Building the Kantorovich potential of six electrons on 12 sites of a Lieb lattice

A finite lattice model has six electrons, at most one per site. The sites are A (3,0), B (3,1), C (3,2), D (3,3), E (0,4), F (1,4), G (2,4), H (3,4), J (3,5), K (3,6), L (3,7), M (3,8):

        A
        B
        C
        D
  E F G H
        J
        K
        L
        M

The Coulomb pair energy 36/r is rounded to w = 36, 25, 18, 16, 13, 12, 11, 10, 9, 9, 8, 8, 7, 6, 5, 5 at squared distances r² = 1, 2, 4, 5, 8, 9, 10, 13, 16, 17, 18, 20, 25, 36, 49, 64. The mean occupations are ρ = A 0.2, B 0.4, C 0.5, D 0.7, E 0.5, F 0.6, G 0.7, H 0.7, J 0.7, K 0.5, L 0.3, M 0.2. A plan is a mixture of configurations (lists of occupied sites) with these means, and V is the least mean repulsion of any plan. No quantum state with these occupations has less.

The pair energies are
   B  C  D  E  F  G  H  J  K  L  M
A 36 18 12  7  8  9  9  7  6  5  5
B    36 18  8 10 11 12  9  7  6  5
C       36 10 13 16 18 12  9  7  6
D          11 16 25 36 18 12  9  7
E             36 18 12 11 10  8  7
F                36 18 16 13 10  8
G                   36 25 16 11  9
H                      36 18 12  9
J                         36 18 12
K                            36 18
L                               36

Given any potential u on the sites, call a configuration's repulsion minus its sum of u its net energy. If c is the lowest of the 924 net energies, averaging gives V ≥ c + Σ u_i ρ_i. Start from the Hartree potential Σ_{j≠i} w_ij ρ_j, rounded: u = A 63, B 77, C 96, D 108, E 76, F 101, G 118, H 122, J 107, K 93, L 77, M 60. The lowest are ACFHJL, ACFHKM, with c = 207 − 63 − 96 − 101 − 122 − 107 − 77 = −359, so V ≥ −359 + 590.1 = 231.1.

If every lowest configuration has at most k electrons in a set S, but ρ(S) > k, raising u on S by δ gains δ(ρ(S) − k), until a fuller configuration ties. Each step scans many sets for an S with a large gain. It lists the configurations that are lowest, then one that ties with them soonest and its present net energy.
1. S = CDFGJK has ρ = 3.7 but gets 3 from ACFHJL, ACFHKM. ACFGJL has 4 there, at 211 − 63 − 96 − 101 − 118 − 107 − 77 = −351, so δ = 8. Now u = (63, 77, 104, 116, 76, 109, 126, 122, 115, 101, 77, 60), c = −383, V ≥ 236.7.
2. S = DEFHJK has ρ = 3.7 but gets at most 3 from ACFGJL, ACFHJL, ACFHKM. BDFHKM has 4 there, at 207 − 77 − 116 − 109 − 122 − 101 − 60 = −378, so δ = 5. Now u = (63, 77, 104, 121, 81, 114, 126, 127, 120, 106, 77, 60), c = −398, V ≥ 240.2.
3. S = EFGHJ has ρ = 3.2 but gets at most 3 from ACFHJL, ACFHKM, BDFHKM. CEFHJL has 4 there, at 237 − 104 − 81 − 114 − 127 − 120 − 77 = −386, so δ = 12. Now u = (63, 77, 104, 121, 93, 126, 138, 139, 132, 106, 77, 60), c = −434, V ≥ 242.6.
4. S = DH has ρ = 1.4 but gets 1 from ACFHJL, CEFHJL. ADFHJL has 2 there, at 230 − 63 − 121 − 126 − 139 − 132 − 77 = −428, so δ = 6. Now u = (63, 77, 104, 127, 93, 126, 138, 145, 132, 106, 77, 60), c = −440, V ≥ 245.
5. S = CDGJKM has ρ = 3.3 but gets 2 from ACFHJL, ADFHJL, BDFHJL, CEFHJL. ACFGHK has 3 there, at 243 − 63 − 104 − 126 − 138 − 145 − 106 = −439, so δ = 1. Now u = (63, 77, 105, 128, 93, 126, 139, 145, 133, 107, 77, 61), c = −442, V ≥ 246.3.
6. S = CDM has ρ = 1.4 but gets 1 from ACFGHK, ACFHJK, ACFHJL, ADFHJL, BDEGJK, BDFGJK, BDFGJL, BDFHJL, CEFHJL, CEGHJL. BDFHJM has 2 there, at 230 − 77 − 128 − 126 − 145 − 133 − 61 = −440, so δ = 2. Now u = (63, 77, 107, 130, 93, 126, 139, 145, 133, 107, 77, 63), c = −444, V ≥ 247.1.
7. S = DEFGH has ρ = 3.2 but gets at most 3 from 15 configurations. BDEFHK has 4 there, at 237 − 77 − 130 − 93 − 126 − 145 − 107 = −441, so δ = 3. Now u = (63, 77, 107, 133, 96, 129, 142, 148, 133, 107, 77, 63), c = −453, V ≥ 247.7.

No set is short now, yet the lowest configurations still can't be mixed into ρ. Maximizing over all potentials at once, a linear program, gives u = (63, 76, 106, 133, 97, 130, 143, 148, 133, 106, 76, 63), c = −453 and V ≥ 247.8. Its lowest configurations do yield a plan, which attains that bound:
probability | configuration | repulsion | sum of u
0.2 | BDFHJM | 230 | 683
0.2 | CEGHJL | 250 | 703
0.1 | ACFGHK | 243 | 696
0.1 | ADFGHK | 270 | 723
0.1 | BDEFHK | 237 | 690
0.1 | BDFGJK | 268 | 721
0.1 | CDEGJK | 265 | 718
0.1 | CDEGJL | 235 | 688
Hence V = 0.2·230 + 0.2·250 + 0.1·243 + 0.1·270 + 0.1·237 + 0.1·268 + 0.1·265 + 0.1·235 = 247.8, which is 47.7 below the mean field, Σ_{i<j} w_ij ρ_i ρ_j = 295.5. Relative to that 47.7, the gap was 35% initially, 16% after step 2, 5.9% after step 4, 1.5% after step 6 and 0.21% after step 7.